Power iteration with two-sided bounds for the spin-1/2 XXZ model on a graph of six sites and seven bonds

The bonds ⟨ij⟩ are 1–2, 2–3, 2–4, 3–4, 3–5, 4–5, 5–6. H = Σ J [Δ SᵢᶻSⱼᶻ − SᵢˣSⱼˣ − SᵢʸSⱼʸ], in the sector whose total Sᶻ is N below its maximum. Enclose the lowest eigenvalue E₀ for
  (a) N = 3; J = 4; Δ = 4
  (b) N = 3; J = 4; Δ = −2
  (c) N = 3; J = 4; Δ = 3
  (d) N = 3; J = 8 on 1–2, 3–4, 5–6 and 4 elsewhere; Δ = 2

Bounds are rounded outwards (lower ones down, upper ones up). Percentages come from the rounded numbers as printed.

(a) No off-diagonal element is positive, so by Perron–Frobenius some ground state is nonnegative and has every symmetry. Up to the site permutations (3 4) and (1 6)(2 5), and flipping all spins, the amplitudes (with their weights) are ψ₁ on ↓↓↓↑↑↑ (4), ψ₂ on ↓↓↑↑↓↑ (4), ψ₃ on ↓↓↑↑↑↓ (4), ψ₄ on ↓↑↓↑↓↑ (4), ψ₅ on ↓↑↓↑↑↓ (4). The weight w counts the configurations that share an amplitude. H is symmetric for the squared norm Σ wψ², and ⟨H⟩ = Σ wψ(Hψ)/Σ wψ². On the amplitudes, H acts as
  (Hψ)₁ = 2ψ₁ − 4ψ₂
  (Hψ)₂ = −4ψ₁ − 12ψ₂ − 2ψ₃ − 4ψ₄
  (Hψ)₃ = −2ψ₂ + 4ψ₃ − 4ψ₅
  (Hψ)₄ = −4ψ₂ − 14ψ₄ − 4ψ₅
  (Hψ)₅ = −4ψ₃ − 4ψ₄ − 14ψ₅

For any positive ψ, E₀ lies between the least and the greatest ratio Hψ/ψ (Collatz–Wielandt), taken entry by entry. A well-chosen constant minus H amplifies the ground state. Apply 1 − H repeatedly, removing common factors. Each row gives valid bounds, rounded outwards, with the first entry that sets each, and the best are kept:
ψ | Hψ | least ratio | greatest ratio
(1, 1, 1, 1, 1) | (−2, −22, −2, −22, −22) | −22.0000 (ψ₂) | −2.0000 (ψ₁)
(3, 23, 3, 23, 23) | (−86, −386, −126, −506, −426) | −42.0000 (ψ₃) | −16.7826 (ψ₂)
(89, 409, 129, 529, 449) | (−1458, −7638, −2098, −10838, −8918) | −20.4878 (ψ₄) | −16.2635 (ψ₃)
The last ψ has ⟨H⟩ = −53047320/2693140 ≤ −19.6972.

Hence −20.4878 ≤ E₀ ≤ −19.6972, a gap of 10% of the trial energy's depth below the best unsymmetrized configuration (at −12). Numerically (uncertified) E₀ ≈ −19.7821, so the lower bound has 89% of the slack.

(b) Now
  (Hψ)₁ = −4ψ₁ − 4ψ₂
  (Hψ)₂ = −4ψ₁ + 6ψ₂ − 2ψ₃ − 4ψ₄
  (Hψ)₃ = −2ψ₂ − 2ψ₃ − 4ψ₅
  (Hψ)₄ = −4ψ₂ + 4ψ₄ − 4ψ₅
  (Hψ)₅ = −4ψ₃ − 4ψ₄ + 4ψ₅

Apply 5 − H repeatedly:
ψ | Hψ | least ratio | greatest ratio
(1, 1, 1, 1, 1) | (−8, −4, −8, −4, −4) | −8.0000 (ψ₁) | −4.0000 (ψ₂)
(13, 9, 13, 9, 9) | (−88, −60, −80, −36, −52) | −6.7693 (ψ₁) | −4.0000 (ψ₄)
(153, 105, 145, 81, 97) | (−1032, −596, −888, −484, −516) | −6.7451 (ψ₁) | −5.3195 (ψ₅)
The last ψ has ⟨H⟩ = (−631584 − 250320 − 515040 − 156816 − 200208)/(93636 + 44100 + 84100 + 26244 + 37636) ≤ −6.1388.

Hence −6.7451 ≤ E₀ ≤ −6.1388, a gap of 15% of the trial energy's depth below the best unsymmetrized configuration (at −2). Numerically E₀ ≈ −6.2145, so the lower bound has 88% of the slack.

(c) Now
  (Hψ)₁ = ψ₁ − 4ψ₂
  (Hψ)₂ = −4ψ₁ − 9ψ₂ − 2ψ₃ − 4ψ₄
  (Hψ)₃ = −2ψ₂ + 3ψ₃ − 4ψ₅
  (Hψ)₄ = −4ψ₂ − 11ψ₄ − 4ψ₅
  (Hψ)₅ = −4ψ₃ − 4ψ₄ − 11ψ₅

Apply 1 − H repeatedly:
ψ | Hψ | least ratio | greatest ratio
(1, 1, 1, 1, 1) | (−3, −19, −3, −19, −19) | −19.0000 (ψ₂) | −3.0000 (ψ₁)
(1, 5, 1, 5, 5) | (−19, −71, −27, −95, −79) | −27.0000 (ψ₃) | −14.2000 (ψ₂)
(5, 19, 7, 25, 21) | (−71, −305, −101, −435, −359) | −17.4000 (ψ₄) | −14.2000 (ψ₁)
(19, 81, 27, 115, 95) | (−305, −1319, −461, −1969, −1613) | −17.1218 (ψ₄) | −16.0526 (ψ₁)
(81, 350, 122, 521, 427) | (−1319, −5802, −2042, −8839, −7269) | −17.0235 (ψ₅) | −16.2839 (ψ₁)
The last ψ has ⟨H⟩ = −40382580/2390860 ≤ −16.8903.

Hence −17.0235 ≤ E₀ ≤ −16.8903, a gap of 1.7% of the trial energy's depth below the best unsymmetrized configuration (at −9). Numerically E₀ ≈ −16.8951, so the lower bound has 96% of the slack.

(d) Now
  (Hψ)₁ = −4ψ₂
  (Hψ)₂ = −4ψ₁ − 4ψ₂ − 4ψ₃ − 4ψ₄
  (Hψ)₃ = −4ψ₂ + 4ψ₃ − 4ψ₅
  (Hψ)₄ = −4ψ₂ − 16ψ₄ − 8ψ₅
  (Hψ)₅ = −4ψ₃ − 8ψ₄ − 16ψ₅

Apply 2 − H repeatedly:
ψ | Hψ | least ratio | greatest ratio
(1, 1, 1, 1, 1) | (−4, −16, −4, −28, −28) | −28.0000 (ψ₄) | −4.0000 (ψ₁)
(1, 3, 1, 5, 5) | (−12, −40, −28, −132, −124) | −28.0000 (ψ₃) | −12.0000 (ψ₁)
(7, 23, 15, 71, 67) | (−92, −464, −300, −1764, −1700) | −25.3732 (ψ₅) | −13.1428 (ψ₁)
(53, 255, 165, 953, 917) | (−1020, −5704, −4028, −23604, −22956) | −25.0339 (ψ₅) | −19.2452 (ψ₁)
The last ψ has ⟨H⟩ = −182873856/7376628 ≤ −24.7909.

Hence −25.0339 ≤ E₀ ≤ −24.7909, a gap of 1.9% of the trial energy's depth below the best unsymmetrized configuration (at −12). Numerically E₀ ≈ −24.8078, so the lower bound has 93% of the slack.